Anticommuting sets for the Majorana–Hubbard model on a graph of eight sites and ten bonds

The γᵢ are Hermitian, with γᵢγⱼ + γⱼγᵢ = 2δᵢⱼ, and act on 16 states, of both fermion parities. A string is a Hermitian product such as iγ₁γ₂, and squares to 1. Enclose the lowest eigenvalue E₀ of
  (a) H = −2iγ₁γ₂ − 2iγ₁γ₃ − 2iγ₂γ₄ − 2iγ₃γ₄ − 2iγ₃γ₅ − 2iγ₄γ₆ − 2iγ₄γ₇ − 2iγ₅γ₇ − 2iγ₆γ₈ − 2iγ₇γ₈ − γ₁γ₂γ₃γ₄ − γ₃γ₄γ₅γ₇ − γ₄γ₆γ₇γ₈
  (b) H = iγ₁γ₂ + iγ₁γ₃ + iγ₂γ₄ + iγ₃γ₄ + iγ₃γ₅ + iγ₄γ₆ + iγ₄γ₇ + iγ₅γ₇ + iγ₆γ₈ + iγ₇γ₈ − γ₁γ₂γ₃γ₄ − γ₃γ₄γ₅γ₇ − γ₄γ₆γ₇γ₈

Bounds are rounded outwards (lower ones down, upper ones up). Percentages come from the rounded numbers as printed.

(a) Giving each term its own lowest eigenvalue, E₀ ≥ −23. These terms anticommute:
  iγ₁γ₂ with iγ₁γ₃, iγ₂γ₄
  iγ₁γ₃ with iγ₃γ₄, iγ₃γ₅, γ₃γ₄γ₅γ₇
  iγ₂γ₄ with iγ₃γ₄, iγ₄γ₆, iγ₄γ₇, γ₃γ₄γ₅γ₇, γ₄γ₆γ₇γ₈
  iγ₃γ₄ with iγ₃γ₅, iγ₄γ₆, iγ₄γ₇, γ₄γ₆γ₇γ₈
  iγ₃γ₅ with iγ₅γ₇, γ₁γ₂γ₃γ₄
  iγ₄γ₆ with iγ₄γ₇, iγ₆γ₈, γ₁γ₂γ₃γ₄, γ₃γ₄γ₅γ₇
  iγ₄γ₇ with iγ₅γ₇, iγ₇γ₈, γ₁γ₂γ₃γ₄
  iγ₅γ₇ with iγ₇γ₈, γ₄γ₆γ₇γ₈
  iγ₆γ₈ with iγ₇γ₈
  iγ₇γ₈ with γ₃γ₄γ₅γ₇
  γ₁γ₂γ₃γ₄ with γ₄γ₆γ₇γ₈
A sum Σ aP of mutually anticommuting strings squares to Σ a², so it is at least −√(Σ a²). Splitting the terms into such groups,
  −2iγ₁γ₂ − 2iγ₁γ₃ ≥ −√(4 + 4) = −2√2
  −2iγ₂γ₄ − 2iγ₃γ₄ − 2iγ₄γ₆ − 2iγ₄γ₇ ≥ −√(4 + 4 + 4 + 4) = −4
  −γ₁γ₂γ₃γ₄ − γ₄γ₆γ₇γ₈ ≥ −√(1 + 1) = −√2
  −2iγ₃γ₅ − 2iγ₅γ₇ ≥ −√(4 + 4) = −2√2
  −2iγ₆γ₈ − 2iγ₇γ₈ ≥ −√(4 + 4) = −2√2
  −γ₃γ₄γ₅γ₇ ≥ −1
and E₀ ≥ −5 − 7√2 ≥ −14.8995.

Putting a = ⟨P⟩ gives Σ⟨P⟩² ≤ 1 on any such set. These inequalities can be added with weights, even where the sets overlap. The weighted sets
  3 × {iγ₁γ₂, iγ₁γ₃}
  2 × {iγ₁γ₃, iγ₃γ₄, iγ₃γ₅}
  2 × {iγ₃γ₅, γ₁γ₂γ₃γ₄}
  3 × {iγ₂γ₄, iγ₃γ₄, iγ₄γ₆, iγ₄γ₇}
  2 × {iγ₂γ₄, iγ₄γ₆, γ₃γ₄γ₅γ₇}
  2 × {iγ₄γ₇, iγ₅γ₇, iγ₇γ₈}
  3 × {iγ₆γ₈, iγ₇γ₈}
  2 × {iγ₅γ₇, γ₄γ₆γ₇γ₈}
add up to 3⟨iγ₁γ₂⟩² + 5⟨iγ₁γ₃⟩² + 5⟨iγ₂γ₄⟩² + 5⟨iγ₃γ₄⟩² + 4⟨iγ₃γ₅⟩² + 5⟨iγ₄γ₆⟩² + 5⟨iγ₄γ₇⟩² + 4⟨iγ₅γ₇⟩² + 3⟨iγ₆γ₈⟩² + 5⟨iγ₇γ₈⟩² + 2⟨γ₁γ₂γ₃γ₄⟩² + 2⟨γ₃γ₄γ₅γ₇⟩² + 2⟨γ₄γ₆γ₇γ₈⟩² ≤ 19. By Cauchy–Schwarz, with each squared coupling divided by its coefficient in that sum,
  ⟨H⟩² ≤ 19·(4/3 + 4/5 + 4/5 + 4/5 + 4/4 + 4/5 + 4/5 + 4/4 + 4/3 + 4/5 + 1/2 + 1/2 + 1/2) = 6251/30,
so E₀ ≥ −14.4350.

For an upper bound, start from the state with iγ₁γ₂ = iγ₅γ₇ = iγ₆γ₈ = 1, iγ₃γ₄ = −1. With c = cos θ and s = sin θ, U = exp(iθG/2) has U†PU = cP + i·sPG if P anticommutes with G. Apply U in turn for
  G = γ₁γ₂γ₃γ₇, c₁ = 3/5, s₁ = −4/5
  G = iγ₂γ₃, c₂ = 21/29, s₂ = 20/29
  G = iγ₁γ₄, c₃ = 12/13, s₃ = −5/13
Only products of the fixed strings have nonzero means in the starting state, so ⟨iγ₁γ₂⟩ = ⟨γ₃γ₄γ₅γ₇⟩ = c₂c₃ + c₁s₂s₃ = 192/377, ⟨iγ₁γ₃⟩ = s₂c₃ − c₁c₂s₃ = 303/377, ⟨iγ₂γ₄⟩ = c₁s₂c₃ − c₂s₃ = 249/377, ⟨iγ₃γ₄⟩ = −c₁c₂c₃ − s₂s₃ = −256/1885, ⟨iγ₃γ₅⟩ = −s₁c₂ = 84/145, ⟨iγ₄γ₆⟩ = ⟨iγ₇γ₈⟩ = 0, ⟨iγ₄γ₇⟩ = ⟨γ₄γ₆γ₇γ₈⟩ = −s₁c₃ = 48/65, ⟨iγ₅γ₇⟩ = ⟨γ₁γ₂γ₃γ₄⟩ = c₁ = 3/5, ⟨iγ₆γ₈⟩ = 1. This gives ⟨H⟩ = −2·(192/377) − 2·(303/377) − 2·(249/377) − 2·(−256/1885) − 2·(84/145) − 2·(48/65) − 2·(3/5) − 2 − 3/5 − 192/377 − 48/65 = −1647/145 ≤ −11.3586.

Hence −14.4350 ≤ E₀ ≤ −11.3586, a gap of 27% of the trial energy's depth below the spectrum's mean (at 0). Numerically (uncertified) E₀ ≈ −11.6809, so the lower bound has 90% of the slack. In the numerical ground state the sets have Σ⟨P⟩² ≈ 0.82, 0.99, 0.80, 1.00, 0.81, 0.84, 0.93, 0.77. Equality in the bound would need, among other things, ⟨iγ₃γ₄⟩ ≈ 0.53, ⟨iγ₄γ₆⟩ ≈ 0.53 and ⟨iγ₇γ₈⟩ ≈ 0.53, where that state has −0.16, 0.09 and 0.12.

(b) Term by term, E₀ ≥ −13. Grouping the terms,
  iγ₁γ₃ + iγ₃γ₄ + iγ₃γ₅ ≥ −√(1 + 1 + 1) = −√3
  iγ₂γ₄ + iγ₄γ₆ − γ₃γ₄γ₅γ₇ ≥ −√(1 + 1 + 1) = −√3
  −γ₁γ₂γ₃γ₄ − γ₄γ₆γ₇γ₈ ≥ −√(1 + 1) = −√2
  iγ₄γ₇ + iγ₅γ₇ + iγ₇γ₈ ≥ −√(1 + 1 + 1) = −√3
  iγ₁γ₂ + iγ₆γ₈ ≥ −2 (term by term)
and E₀ ≥ −2 − √2 − 3√3 ≥ −8.6104.

The weighted sets
  3 × {iγ₁γ₂, iγ₁γ₃}
  3 × {iγ₁γ₃, iγ₃γ₄, iγ₃γ₅}
  1 × {iγ₃γ₅, γ₁γ₂γ₃γ₄}
  2 × {iγ₄γ₆, iγ₄γ₇, γ₁γ₂γ₃γ₄}
  4 × {iγ₂γ₄, iγ₄γ₆, γ₃γ₄γ₅γ₇}
  3 × {iγ₄γ₇, iγ₅γ₇, iγ₇γ₈}
  3 × {iγ₆γ₈, iγ₇γ₈}
  2 × {iγ₂γ₄, iγ₃γ₄, γ₄γ₆γ₇γ₈}
  1 × {γ₁γ₂γ₃γ₄, γ₄γ₆γ₇γ₈}
  1 × {iγ₅γ₇, γ₄γ₆γ₇γ₈}
add up to 3⟨iγ₁γ₂⟩² + 6⟨iγ₁γ₃⟩² + 6⟨iγ₂γ₄⟩² + 5⟨iγ₃γ₄⟩² + 4⟨iγ₃γ₅⟩² + 6⟨iγ₄γ₆⟩² + 5⟨iγ₄γ₇⟩² + 4⟨iγ₅γ₇⟩² + 3⟨iγ₆γ₈⟩² + 6⟨iγ₇γ₈⟩² + 4⟨γ₁γ₂γ₃γ₄⟩² + 4⟨γ₃γ₄γ₅γ₇⟩² + 4⟨γ₄γ₆γ₇γ₈⟩² ≤ 23. By Cauchy–Schwarz,
  ⟨H⟩² ≤ 23·(1/3 + 1/6 + 1/6 + 1/5 + 1/4 + 1/6 + 1/5 + 1/4 + 1/3 + 1/6 + 1/4 + 1/4 + 1/4) = 4117/60,
so E₀ ≥ −8.2836.

For an upper bound, start from the state with iγ₁γ₂ = iγ₅γ₇ = iγ₆γ₈ = −1, iγ₃γ₄ = 1. Apply U in turn for
  G = γ₁γ₂γ₃γ₇, c₁ = 3/5, s₁ = 4/5
  G = iγ₂γ₃, c₂ = 4/5, s₂ = 3/5
  G = iγ₁γ₄, c₃ = 24/25, s₃ = −7/25
Then ⟨iγ₁γ₂⟩ = −c₂c₃ − c₁s₂s₃ = −417/625, ⟨iγ₁γ₃⟩ = −s₂c₃ + c₁c₂s₃ = −444/625, ⟨iγ₂γ₄⟩ = −c₁s₂c₃ + c₂s₃ = −356/625, ⟨iγ₃γ₄⟩ = c₁c₂c₃ + s₂s₃ = 183/625, ⟨iγ₃γ₅⟩ = −s₁c₂ = −16/25, ⟨iγ₄γ₆⟩ = ⟨iγ₇γ₈⟩ = 0, ⟨iγ₄γ₇⟩ = −s₁c₃ = −96/125, ⟨iγ₅γ₇⟩ = −c₁ = −3/5, ⟨iγ₆γ₈⟩ = −1, ⟨γ₁γ₂γ₃γ₄⟩ = c₁ = 3/5, ⟨γ₃γ₄γ₅γ₇⟩ = c₂c₃ + c₁s₂s₃ = 417/625, ⟨γ₄γ₆γ₇γ₈⟩ = s₁c₃ = 96/125. This gives ⟨H⟩ = −417/625 − 444/625 − 356/625 + 183/625 − 16/25 − 96/125 − 3/5 − 1 − 3/5 − 417/625 − 96/125 = −6.6976.

Hence −8.2836 ≤ E₀ ≤ −6.6976, a gap of 24% of the trial energy's depth below the spectrum's mean (at 0). Numerically E₀ ≈ −6.8141, so the lower bound has 93% of the slack. In the ground state the sets have Σ⟨P⟩² ≈ 0.89, 0.99, 0.84, 0.91, 0.85, 0.90, 0.96, 0.96, 0.87, 0.86. Equality in the bound would need, among other things, ⟨iγ₃γ₄⟩ ≈ −0.56, ⟨iγ₄γ₆⟩ ≈ −0.46 and ⟨iγ₇γ₈⟩ ≈ −0.46, where that state has 0.27, −0.05 and −0.09.